A two-dimensional donor in a disc with a magnetic field and a flux line: hypervirial bounds

In effective atomic units, H = ½(−i∇ + A)² − 1/r acts in the 2D continuum region r < 5, with ψ = 0 at r = 5. The vector potential A_φ = 0.125r + (1/3)/r describes a uniform field B = 0.25 and a line of 1/3 flux quanta at the centre. States go as e^(imφ). The wave function is regular at r = 0. Use moments of the density to locate E, the lowest level with m = −3, and its force on the wall at r = R = 5, meaning −∂E/∂R at fixed potential. Levels are counted within that sector.

Bounds, including intermediate ones, are rounded outwards (lower ones down, upper ones up), and the e at which the search starts is rounded down. Gaps come from the printed numbers.

Here ½(m/r + A_φ)² = (32/9)/r² − 1/3 + 0.0078125r², so the kinetic energy has angular momentum 8/3. With r = 5x and e = 50E, u = √r × (radial function) obeys −u″ + Qu = eu, where Q = (247/36)/x² − 10/x − 50/3 + (625/64)x². Let ∫u² dx = 1 and w = u′(1)². For g(0) = 0, the commutator with g∂ + ∂g gives ⟨Dg⟩ = g(1)w, where Dg = ½g‴ + 2(e − Q)g′ − Q′g. So
  g = x: w = 2e + 10⟨1/x⟩ + 100/3 − (625/16)⟨x²⟩
  g = x²: w = 4e⟨x⟩ − (247/18)⟨1/x⟩ + 30 + (200/3)⟨x⟩ − (1875/32)⟨x³⟩
  g = x³: w = 6e⟨x²⟩ − 220/9 + 50⟨x⟩ + 100⟨x²⟩ − (625/8)⟨x⁴⟩
  g = x⁴: w = 8e⟨x³⟩ − (175/6)⟨x⟩ + 70⟨x²⟩ + (400/3)⟨x³⟩ − (3125/32)⟨x⁵⟩
  g = x⁵: w = 10e⟨x⁴⟩ − (224/9)⟨x²⟩ + 90⟨x³⟩ + (500/3)⟨x⁴⟩ − (1875/16)⟨x⁶⟩
  g = x⁶: w = 12e⟨x⁵⟩ − (155/18)⟨x³⟩ + 110⟨x⁴⟩ + 200⟨x⁵⟩ − (4375/32)⟨x⁷⟩
  g = x⁷: w = 14e⟨x⁶⟩ + (68/3)⟨x⁴⟩ + 130⟨x⁵⟩ + (700/3)⟨x⁶⟩ − (625/4)⟨x⁸⟩
  g = x⁸: w = 16e⟨x⁷⟩ + (1295/18)⟨x⁵⟩ + 150⟨x⁶⟩ + (800/3)⟨x⁷⟩ − (5625/32)⟨x⁹⟩
If Dg > 0 inside and g(1) ≤ 0, the two sides have opposite signs, so no level has that e. Dg is linear in e, so checking two energies excludes all between. The windows below are placed knowing the levels, from local-energy bounds.

The terms −1/3 + 0.0078125r² are at least −1/3. Removing the wall at r = 5 lowers every level, to the Coulomb level n = 8/3 + 1/2 = 19/6, so E ≥ −1²/(2·(19/6)²) − 1/3 ≥ −0.3832. The search therefore starts at e = −20.

g = 6x − 13x² + 7x³ has g(1) = 0 and
  x·Dg = e(12x − 52x² + 42x³) + 4291/18 − (3250/9)x − (1550/3)x² + (3725/8)x³ + (24375/32)x⁴ − (4375/8)x⁵.
At e = −20 that is 4291/18 − (5410/9)x + (1570/3)x² − (2995/8)x³ + (24375/32)x⁴ − (4375/8)x⁵, which stays above 1 on 0 < x < 1, coming closest near x = 1.
At e = −7 that is 4291/18 − (4006/9)x − (458/3)x² + (1373/8)x³ + (24375/32)x⁴ − (4375/8)x⁵, which stays above 1.7 on 0 < x < 1, coming closest near x = 0.72.
This excludes −20 ≤ e ≤ −7.

g = x − 4x² + 25x³ − 62x⁴ + 58x⁵ − 18x⁶ has g(1) = 0 and
  x·Dg = e(2x − 16x² + 150x³ − 496x⁴ + 580x⁵ − 216x⁶) + 584/9 − (6280/9)x + (8375/3)x² − (478457/144)x³ − (63775/24)x⁴ + (137605/24)x⁵ + (39275/16)x⁶ − (54375/8)x⁷ + (39375/16)x⁸.
At e = −7 that is 584/9 − (6406/9)x + (8711/3)x² − (629657/144)x³ + (19553/24)x⁴ + (40165/24)x⁵ + (63467/16)x⁶ − (54375/8)x⁷ + (39375/16)x⁸, which stays above 3.1 on 0 < x < 1, coming closest near x = 1.
At e = −1 that is 584/9 − (6298/9)x + (8423/3)x² − (500057/144)x³ − (51871/24)x⁴ + (123685/24)x⁵ + (42731/16)x⁶ − (54375/8)x⁷ + (39375/16)x⁸, which stays above 1.3 on 0 < x < 1, coming closest near x = 0.64.
This excludes −7 ≤ e ≤ −1.

g = x − 18x² + 149x³ − 647x⁴ + 1470x⁵ − 1761x⁶ + 1056x⁷ − 250x⁸ has g(1) = 0 and
  x·Dg = e(2x − 72x² + 894x³ − 5176x⁴ + 14700x⁵ − 21132x⁶ + 14784x⁷ − 4000x⁸) + 257 − (37340/9)x + (150725/6)x² − (3216755/48)x³ + (996035/16)x⁴ + (508683/8)x⁵ − (48880085/288)x⁶ + (293075/8)x⁷ + (16713125/96)x⁸ − 165000x⁹ + (703125/16)x¹⁰.
At e = 18 that is 257 − (37016/9)x + (142949/6)x² − (2444339/48)x³ − (494653/16)x⁴ + (2625483/8)x⁵ − (158428373/288)x⁶ + (2421971/8)x⁷ + (9801125/96)x⁸ − 165000x⁹ + (703125/16)x¹⁰, which stays above 1.1 on 0 < x < 1, coming closest near x = 0.75.
At e = 28 that is 257 − (36836/9)x + (138629/6)x² − (2015219/48)x³ − (1322813/16)x⁴ + (3801483/8)x⁵ − (219288533/288)x⁶ + (3604691/8)x⁷ + (5961125/96)x⁸ − 165000x⁹ + (703125/16)x¹⁰, which stays above 0.54 on 0 < x < 1, coming closest near x = 0.41.
This excludes 18 ≤ e ≤ 28.

Local-energy bounds show that the lowest level is the only one between e = −1 and 18, with the next Δ ≈ 47.0 higher. For each degree of g, linear programs extend chains of excluded windows inwards from those two values until the steps become small, each aimed part of the way to the known level and checked exactly. On what is left, any g with g(1) = 1 puts w between the extremes of Dg.
degree | new windows | e ≥ | e ≤ | gap/Δ | w ≥ | w ≤ | seconds
4 | 0 | −1 | 18 | 0.40 | 31 | 73 | 0.07
6 | 2 | 1 | 18 | 0.36 | 37 | 73 | 0.1
8 | 11 | 5.5 | 8.3 | 0.060 | 45.6 | 51.4 | 0.3
10 | 12 | 6.37 | 6.67 | 0.0064 | 47.42 | 48.04 | 0.4
12 | 13 | 6.524 | 6.554 | 6.4e-4 | 47.734 | 47.795 | 0.6
14 | 15 | 6.5349 | 6.5377 | 6.0e-5 | 47.7559 | 47.7618 | 0.9
The best of these give 0.130698 ≤ E ≤ 0.130754, and the force w/(2R³) = w/250 lies between 0.191023 and 0.191048.

The eigenfunction has e ≈ 6.54, ⟨1/x⟩ ≈ 1.720, ⟨x⟩ ≈ 0.6205 and ⟨x²⟩ ≈ 0.4057 (uncertified), so the first relation reads w ≈ 13.08 + 17.20 + 33.33 − 15.85 ≈ 47.8.